First hole band in a continuum model of alternately twisted trilayer WS₂ at 3°, with a 5 meV bias

Take a moiré period of 6.1 nm and a mass of 0.4 mₑ, rounded so that a wave p = (h, j), in reciprocal vectors 60° apart, costs 135|p|² = 135(h² + hj + j²) meV. Summing over g = (1, 0), (−1, 1), (0, −1), and with illustrative couplings, one valley's holes see −30 Σ cos(g·r + 90°) + 2.5 in layer 1, −60 Σ cos(g·r − 90°) in layer 2 and −30 Σ cos(g·r + 90°) − 2.5 in layer 3. Tunnelling out of layer 2 multiplies by −6 Σ exp(iq·r), over q = (−1/3, −1/3), (2/3, −1/3), (−1/3, 2/3). Bloch vector k has p = k + G + K in layers 1 and 3 and k + G − K in layer 2, with K = (1/3, 1/3). G is any reciprocal vector. With bands E₁(k) ≤ E₂(k) ≤ …, bound the first one's width W and the gap Δ = min E₂ − max E₁, and test whether the band is topological.

Bounds not marked as approximate are rounded outwards (lower ones down, upper ones up), scaled squared distances up and margins down. Percentages and bounds on W and Δ come from the printed numbers.

The potential is at least −155.9 and the tunnelling at most 25.5 in norm, so H ≥ 135|p|² − 181.4. Using that on the waves beyond a cutoff, in the Schur complement, gives a lower matrix to set against Ritz's. At Γ and ±K, combine each wave with its turns by 120°, which takes (1, 0) to (−1, 1), and by 240°, weighted by 1, ωᵐ and ω²ᵐ, with ω = exp(2πi/3). H conserves this rotation index m, and the waves with |p|² ≤ 1/3 give these small matrices:

k | m | layer: diagonal entry | size of coupling | lowest level ≤ | with more waves
Γ | 0 | 1: 45 + 2.5 − 30 cos 90° = 47.5; 2: 45 − 60 cos 90° = 45; 3: 45 − 2.5 − 30 cos 90° = 42.5 | 12, 12 | 27.9 | [23.6, 23.7]
Γ | 1 | 1: 45 + 2.5 − 30 cos 210° ≈ 73.48; 2: 45 − 60 cos 210° ≈ 96.96; 3: 45 − 2.5 − 30 cos 210° ≈ 68.48 | 6, 6 | 67.1 | [52.0, 52.1]
Γ | 2 | 1: 45 + 2.5 − 30 cos 330° ≈ 21.52; 2: 45 − 60 cos 330° ≈ −6.96; 3: 45 − 2.5 − 30 cos 330° ≈ 16.52 | 6, 6 | −9.5 | [−28.6, −28.5]
K | 0 | 1: 45 + 2.5 − 30 cos 90° = 47.5; 2: 0; 3: 45 − 2.5 − 30 cos 90° = 42.5 | 6√3, 6√3 | −4.3 | [−39.6, −39.5]
K | 1 | 1: 45 + 2.5 − 30 cos 330° ≈ 21.52; 3: 45 − 2.5 − 30 cos 330° ≈ 16.52 | 0 | 16.6 | [10.2, 10.3]
K | 2 | 1: 45 + 2.5 − 30 cos 210° ≈ 73.48; 3: 45 − 2.5 − 30 cos 210° ≈ 68.48 | 0 | 68.5 | [58.6, 58.7]
−K | 0 | 1: 2.5; 2: 45 − 60 cos 90° = 45; 3: −2.5 | 6√3, 6√3 | −5.4 | [−14.7, −14.6]
−K | 1 | 2: 45 − 60 cos 330° ≈ −6.96 | – | −6.9 | [−28.3, −28.2]
−K | 2 | 2: 45 − 60 cos 210° ≈ 96.96 | – | 97.0 | [63.1, 63.2]

In the whole zone |k| ≤ 1/√3, and one lower matrix serves for all levels below 12 if the omitted waves lie higher:

waves | omitted waves at least | upper − lower for E₁ and E₂ at the corners
36 | 135(√(13/3) − 1/√3)² − 181.4 ≈ 124 | up to about 7.7
63 | 135(√(19/3) − 1/√3)² − 181.4 ≈ 326 | up to about 0.29
108 | 135(√(31/3) − 1/√3)² − 181.4 ≈ 758 | up to about 0.0033

The rotations and a mirror with complex conjugation leave 1/6 of the zone, a triangle with corners Γ = (0, 0), K′ = (2/3, −1/3) and K = (1/3, 1/3) (K′ is equivalent to −K). Cut it into cells, and let μ ≤ E₁ be the lower matrix's least eigenvalue. For any point c, μ − 135|k − c|² is concave in k, so its least value at the corners bounds the whole cell. With rounded entries, four triangles give E₁ ≥ −44.3:

corners | μ there | c | 135 × squared distance to c | least difference
Γ, (1/3, −1/6), (1/6, 1/6) | −28.6, −30.0, −34.3 | (0.19, 0.06) | 6.9, 5.4, 1.3 | −35.6
(1/6, 1/6), (1/3, −1/6), K | −34.3, −30.0, −39.6 | (0.33, 0.15) | 3.3, 13.4, 4.7 | −44.3
(1/3, −1/6), (1/2, 0), K | −30.0, −34.3, −39.6 | (0.33, 0.15) | 13.4, 3.5, 4.7 | −44.3
(1/3, −1/6), K′, (1/2, 0) | −30.0, −28.3, −34.3 | (0.47, −0.08) | 5.2, 7.2, 1.4 | −35.7

From above, freeze each cell's lowest state at its centre. Its energy is convex in k, so the corners prove E₁ ≤ −19.5:

corners | frozen state's energy there
Γ, (1/3, −1/6), (1/6, 1/6) | −23.6, −26.2, −29.1
(1/6, 1/6), (1/3, −1/6), K | −33.4, −19.5, −33.9
(1/3, −1/6), (1/2, 0), K | −19.5, −33.4, −33.9
(1/3, −1/6), K′, (1/2, 0) | −26.2, −23.2, −29.2

E₂ is bounded from below like E₁, after adding to the lower matrix a large multiple of the projector on the centre's lowest state, which has rank one. Conversely, E₁ ≤ −39.5170 at K, E₁ ≥ −28.2296 at −K and E₂ ≤ −14.6080 at K′, so Δ ≤ 13.6216 and W ≥ 11.2874. The slack is the distance to that, as a share of it. Now bisect the worst cell repeatedly, each half keeping its parent's bound if that is better. Here the corner values and distances aren't rounded.

triangles, at most | min E₁ ≥ | max E₁ ≤ | min E₂ ≥ | W ≤ | slack | time
4 | −43.9 | −19.5 | −14.9 | 24.4 | 116% | 0.3 s
16 | −39.6 | −26.8 | −14.7 | 12.8 | 13% | 1.2 s
64 | −39.5178 | −28.2282 | −14.6082 | 11.2896 | 0.019% | 3.3 s

So 11.2874 ≤ W ≤ 11.2896 and 13.6200 ≤ Δ ≤ 13.6216 meV. The band is isolated, with Δ/W ≥ 1.2, and has m = 2, 0 and 1 at Γ, K and −K. Up to sign, their sum is the Chern number modulo 3, so that is a multiple of 3, perhaps zero.

As the bias (half of which is added to layer 1, and half taken from the last layer) varies from its 5 meV, these are the lowest state's m and the least margin by which it lies below the next:

bias | Γ | K | −K
0 | 2, by 41 | 0, by 51 | 1, by 14
5 | 2, by 39 | 0, by 49 | 1, by 13
15 | 2, by 34 | 0, by 44 | 1, by 9.1
40 | 2, by 22 | 0, by 32 | 0, by 2.9
80 | 2, by 6.4 | 0, by 12 | 0, by 22

So bands 1 and 2 touch at −K between 15 and 40.